Be³⁺ in a spherical cavity with a screening cloud and a Robin wall: Temple and Lehmann bounds

In atomic units, H = −½∇² − 4/r + 6 − 2r² acts in the 3D continuum region r < 1, with ∂ψ/∂r = ½ψ at r = 1. The terms after the first two are the potential of a uniform cloud of charge −4 that fills the ball. Enclose E, the lowest level with ℓ = 3. Levels are counted within that sector.

Bounds, including intermediate ones, are rounded outwards (lower ones down, upper ones up). Gaps come from the printed numbers.

If E < ρ ≤ E₂, the second level, then (H − E)(H − ρ) ≥ 0. That gives Temple's E ≥ ⟨H⟩ − variance/(ρ − ⟨H⟩) whenever ⟨H⟩ < ρ. A polynomial with one node whose local energy Hψ/ψ is proved to exceed 34.5 shows that E₂ does too. Rounding down, take ρ = 34.

Put r = x and write the radial function as r³ f(x). On 0 < x < 1,
  Hf = [−x f″ − 8f′ − (8 − 12x + 4x³)f]/(2x).
The measure is x⁸ dx, and f needs f′(1) = −(5/2)f(1). The first three basis functions are
  f₁ = 7 − 5x,  Hf₁ = −8/x + 62 − 30x − 14x² + 10x³
  f₂ = 9x − 7x²,  Hf₂ = −36/x + 27 + 82x − 42x² − 18x³ + 14x⁴
  f₃ = 11x² − 9x³,  Hf₃ = −99 + 91x + 102x² − 54x³ − 22x⁴ + 18x⁵
i, j | ⟨fᵢ, fⱼ⟩ | ⟨fᵢ, Hfⱼ⟩ | ⟨Hfᵢ, Hfⱼ⟩
1, 1 | 71/99 | 2666/429 | 2448868/45045
1, 2 | 443/660 | 381/65 | 1913117/36036
2, 2 | 181/286 | 24437/4290 | 9912503/170170
1, 3 | 49/78 | 27656/5005 | 7214369/139230
2, 3 | 31/52 | 662141/120120 | 21317083/340340
3, 3 | 257/455 | 72421/13260 | 117599857/1616615

Alone, f₁ has ⟨H⟩ = 7998/923 ≈ 8.6652 and variance 0.7185. Subtracting 0.7185/25.33 ≈ 0.0284 gives E ≥ 8.6368.
The 2×2 secular equation ε² − 44.6309ε + 311.037 ≈ 0 has roots 8.6428 and 35.989 (rounded up), so E ≤ 8.6428. Lehmann's vector, which maximizes the Temple bound, is near
  f = 7f₁ − 2f₂ = 49 − 53x + 14x²,
  Hf = 16/x + 380 − 374x − 14x² + 106x³ − 28x⁴,
with ⟨H⟩ = 525000/60743 ≈ 8.642971 and variance 0.006103. Subtracting 0.006103/25.36 ≈ 0.000241 gives E ≥ 8.642730.
The 3×3 secular equation ε³ − 118.34483ε² + 3546.0943ε − 22453.554 ≈ 0 has roots 8.6428, 34.587 and 75.117 (rounded up), so E ≤ 8.6428. Lehmann's vector is near
  f = 32f₁ − 7f₂ − f₃ = 224 − 223x + 38x² + 9x³,
  Hf = −4/x + 1894 − 1625x − 256x² + 500x³ − 76x⁴ − 18x⁵,
with ⟨H⟩ ≈ 8.64273815 and variance 6.003e-5. Subtracting 6.003e-5/25.36 ≈ 0.00000237 gives E ≥ 8.64273578.

The gap is given relative to Δ = E₂ − E ≈ 25.9:
functions | Ritz upper | Temple with Ritz's vector | Lehmann lower | gap/Δ | seconds
1 | 8.666 | 8.636 | 8.636 | 0.0012 | 0.001
2 | 8.642758 | 8.642688 | 8.642730 | 1.1e-6 | 0.002
3 | 8.64273661 | 8.64273549 | 8.64273582 | 3.1e-8 | 0.003

Local-energy bounds on the lowest level at four values of ℓ:
ℓ | lower | upper
0 | −3.281 | −3.280
1 | 0.576 | 0.577
2 | 4.073 | 4.074
3 | 8.642 | 8.643
So E lies above the lowest levels of ℓ = 0, 1 and 2.